Choosing moments to bound the energy of a triakis tetrahedron in the extended Hubbard model

The eight sites have one orbital each, and the 18 bonds are 1–2–3–4, 1–3, 1–4, 1–5, 1–6, 1–7, 2–4, 2–5, 2–6, 2–8, 3–5, 3–7, 3–8, 4–6, 4–7 and 4–8. The Hamiltonian is H = −t Σ hᵢⱼ + U Σ nᵢ↑nᵢ↓ + V Σ (nᵢ − 1)(nⱼ − 1), where hᵢⱼ = Σσ (c†ᵢσ cⱼσ + h.c.) hops along a bond. Here t = 1, U = 2 and V = 1 on the bonds, so energies are in units of t.

E₀ is the lowest energy of this finite lattice model with seven electrons. Which of 10 families of constraints raise a lower bound on it most?

Bounds are rounded outwards (lower ones down, upper ones up), and in the table of candidates, shares between 1.5% and 2% are rounded down. Unless stated otherwise, gaps and percentages come from the printed numbers.

The one-electron levels are −4.854, −0.618 (three times), 1.618 (three times) and 1.854, so seven free electrons leave an open shell, with five in the three orbitals at −0.618, at a total of −12.80. With the interaction, the best determinant found gives E₀ ≤ −10.821, and a Lanczos vector of spin 1/2 over 3920 determinants gives E₀ ≤ −11.081. Their difference, 0.260, serves as the correlation energy.

A ground state chosen with total Sᶻ = ½ makes the matrix ⟨A†B⟩ positive semidefinite for A, B in any list of operators, and has ⟨A†(Σnᵢ − 7)⟩ = ⟨A†(Sᶻ − ½)⟩ = 0, so the least ⟨H⟩ under these conditions is a lower bound. The first list has 1, cᵢσ, nᵢ, nᵢ↑nᵢ↓, cᵢ↑cᵢ↓, the spins Sᵢ and their adjoints. Averaging over the 24 permutations of the sites that preserve H leaves 52 unknown moments, and the bound is −13.048. No state has the optimal moments found. They make site 5 empty, single and double with probabilities p₀ = 0.063, p₁ = 0.937 and p₂ = 0.000, for which Cauchy–Schwarz limits √(⟨h₁₅⟩² + ⟨h₂₅⟩² + ⟨h₃₅⟩²) to √(8p₁)(√p₀ + √p₂) = 0.69, yet they have √(0.834² + 0.834² + 0.834²) = 1.44.

At site 5 the equations of motion are
  [c₅↑, H] = −c₁↑ − c₂↑ − c₃↑ + 2n₅↓c₅↑ + φc₅↑,
  [n₅↓c₅↑, H] = 2n₅↓c₅↑ + φn₅↓c₅↑ − (n₅↓c₁↑ − S⁻₅c₁↓ + c†₁↓c₅↑c₅↓) − (n₅↓c₂↑ − S⁻₅c₂↓ + c†₂↓c₅↑c₅↓) − (n₅↓c₃↑ − S⁻₅c₃↓ + c†₃↓c₅↑c₅↓),
where φ = (n₁ − 1) + (n₂ − 1) + (n₃ − 1) is the potential of the other sites.
They suggest some of these 10 candidates, each taken together with adjoints, spin-rotated images and i ↔ j:
- Hubbard operators: nᵢ↓cᵢ↑ on the 8 sites
- bond hops: c†ᵢσ cⱼσ′ on the 18 bonds
- spin-dressed electrons: Sᶻᵢcⱼ↑ + S⁻ᵢcⱼ↓ on the 18 bonds
- pair-dressed holes: c†ⱼ↓cᵢ↑cᵢ↓ on the 18 bonds
- electron triples: cᵢ↑cᵢ↓cⱼ↑ on the 18 bonds
- spin twists: Sᵢ×Sⱼ on the 18 bonds
- distant spin dressings: Sᶻᵢcₖ↑ + S⁻ᵢcₖ↓ on the 10 pairs i, k two bonds apart
- distant hops: c†ᵢσ cₖσ′ on the 10 pairs i, k two bonds apart
- two-site density matrices: ρ ⪰ 0 on the 18 bonds
- three-site density matrices: ρ ⪰ 0 on the 40 connected triples

Each round tries every candidate left. The table gives the share of the remaining gap that it closes, and the best is kept. A row ends when its family is kept. Nothing tried in round 3 reaches 2%, so we stop there. Figures for sets whose bounds aren't printed use unrounded values.

candidate | round 1 | round 2 | round 3
Hubbard operators | 35% | 7% | 1%
bond hops | 70%
spin-dressed electrons | <0.1% | 17% | 1.9%
pair-dressed holes | 9% | 7% | 1%
electron triples | 0% | 8% | 0.2%
spin twists | 0% | 0.1% | 0%
distant spin dressings | 0% | 3% | 0%
distant hops | 40% | 77%
two-site density matrices | 5% | 0.1% | 0%
three-site density matrices | 35% | 7% | 0.5%

round | added | moments | largest block | seconds for the kept set | E₀ ≥ | gap/correlation energy
1 | bond hops | 168 | 24 | 0.3 | −11.666 | 225%
2 | distant hops | 236 | 34 | 0.4 | −11.215 | 52%

The spin-dressed electrons work together with the bond hops: they raise the bound by under 0.001 in round 1, but by 0.099 in round 2. Once the bond hops are in, the gain from three-site density matrices falls from 0.689 to 0.040.

Here are some uncertified moments of the optima found, beside the symmetry-averaged trial state's.

moment | round 1 | round 2 | trial state
⟨n₁⟩ | 0.834 | 0.818 | 0.811
⟨n₅⟩ | 0.916 | 0.932 | 0.939
⟨n₁↑n₁↓⟩ | 0.093 | 0.128 | 0.149
⟨n₅↑n₅↓⟩ | 0.114 | 0.150 | 0.168
⟨h₁₂⟩ | 0.421 | 0.426 | 0.431
⟨h₁₅⟩ | 0.821 | 0.818 | 0.823

The mean occupations per one-electron orbital, each rounded on its own, are:

level | round 1 | round 2 | trial state
−4.854 | 1.994 | 1.992 | 1.994
−0.618 | 1.610 | 1.611 | 1.622
1.618 | 0.050 | 0.051 | 0.041
1.854 | 0.026 | 0.022 | 0.016

With the multipliers checked in interval arithmetic, the families kept give −11.215 ≤ E₀ ≤ −11.081. For other values of V, here is the bracket with the first list and Hubbard operators, and the share of it that one more family closes.

V | 0 | 0.25 | 0.5 | 2
E₀ ≤ | −10.122 | −10.330 | −10.557 | −12.672
E₀ ≥ | −10.765 | −11.121 | −11.491 | −15.317
bond hops | 4% | 25% | 38% | 55%
spin-dressed electrons | 44% | 28% | 16% | 3%
pair-dressed holes | 7% | 6% | 5% | 2%
electron triples | 0% | 0% | 0% | 0%
spin twists | 0% | 0% | 0% | 0%
distant spin dressings | 36% | 26% | 17% | 3%
distant hops | 0% | 14% | 24% | 40%
two-site density matrices | 0% | 0% | 0% | 0%
three-site density matrices | 26% | 37% | 35% | 13%